Gap of a frustration-free condensate with 3 modes

N bosons with annihilators a, b, c have the Hamiltonian H/N, where H = B₁†B₁ + B₂†B₂ + B₃†B₃ + B₄†B₄ + B₅†B₅ and
B₁ = a² − ab
B₂ = ab − ac
B₃ = ab − bc
B₄ = ac − b²
B₅ = ac − c²
Bound the least nonzero level Δ as N → ∞.

All bounds are rounded outwards (lower ones down, upper ones up). The percentage width comes from the printed bounds.

H is a sum of positive terms hᵢⱼ, one for each pair of particles. On monomials in the creation operators it acts by differentiation, and is an integer matrix. Two particles: H = [[2,−1,0,0,0,0], [−2,3,−1,0,−1,0], [0,−1,3,−2,0,−2], [0,0,−1,2,0,0], [0,−1,0,0,1,0], [0,0,−1,0,0,2]] on a²,ab,ac,b²,bc,c². So a pair term has norm at most 5.108.

Upper bounds. A condensate φ on which every B vanishes has zero energy. Move one boson to an eigenvector of the weighted sum of ∇B∇Bᵀ/|φ|². That state is an eigenstate of H/N up to an error of order 1/√N, so each nonzero eigenvalue x is at least Δ. For example, by amplitudes a:b:c,
1:1:1 has [[4,−3,−1], [−3,6,−3], [−1,−3,4]]/3, x(3x − 5)(x − 3) = 0, so Δ ≤ 5/3.

Lower bounds. H² sums products of pair terms that coincide (≥ 0), share one particle (T) or are disjoint (R ≥ 0). If T + tR ≥ κH for n particles and some fixed t, averaging over the n-subsets of N particles gives T + tR(n − 3)/(N − 3) ≥ κH(N − 2)/(n − 2). For large N the left side is at most H², so Δ ≥ κ/(n − 2). For n = 3, κ is the least generalized eigenvalue away from the zero mode. On the class of connected states on which H acts:
a³,a²b,a²c,ab²,abc,ac²,b³,b²c,bc²,c³: H = [[6,−2,0,0,0,0,0,0,0,0], [−6,8,−2,−2,−1,0,0,0,0,0], [0,−2,8,−2,−1,−2,0,0,0,0], [0,−2,−2,8,−1,0,0,−2,0,0], [0,−2,−2,−2,7,−2,−6,0,−4,0], [0,0,−2,0,−1,8,0,−2,0,−6], [0,0,0,0,−1,0,6,0,0,0], [0,0,0,−2,0,−2,0,4,0,0], [0,0,0,0,−2,0,0,0,4,0], [0,0,0,0,0,−2,0,0,0,6]], T = [[30,−18,2,4,1,0,0,0,0,0], [−54,54,−14,−18,−8,4,6,2,4,0], [6,−14,44,−16,−5,−22,6,8,2,12], [12,−18,−16,46,−5,8,0,−16,2,0], [6,−16,−10,−10,42,−14,−48,4,−26,6], [0,4,−22,8,−7,52,6,−14,2,−54], [0,2,2,0,−8,2,24,0,2,0], [0,2,8,−16,2,−14,0,14,0,6], [0,4,2,2,−13,2,6,0,14,0], [0,0,4,0,1,−18,0,2,0,30]], κ = 1.042
So Δ ≥ 1.04.

Lower bounds on Δ as n grows. Knabe's version uses only the n-particle gap ε and the pair term's norm, and the other columns are κ/(n − 2):
n | largest matrix | gap ε of H ≥ | Knabe (ε − 5.108)/(n − 2) | t = 0 | t = 1 | t = 100 | seconds
3 | 10 | 2.38 | none | 1.04 | 1.04 | 1.04 | 0.03
4 | 15 | 4.736 | none | 1.27 | 1.53 | 1.6618 | 0.02
5 | 21 | 6.412 | 0.434 | 1.39 | 1.56 | 1.6642 | 0.02
7 | 36 | 9.757 | 0.9298 | 1.49 | 1.595 | 1.6654 | 0.03
10 | 66 | 14.76 | 1.2065 | 1.49 | 1.617 | 1.66598 | 0.04
15 | 136 | 23.1 | 1.384 | 1.49 | 1.634 | 1.66626 | 0.1
25 | 351 | 39.77 | 1.50 | 1.49 | 1.648 | 1.66643 | 0.7

So 1.66643 ≤ Δ ≤ 5/3, a width of 0.014% of the upper bound. A worst state (uncertified) at n = 25, t = 100 has mean composition 34:32:34%, against 33:33:33% (100% in all before rounding) for the best condensate above.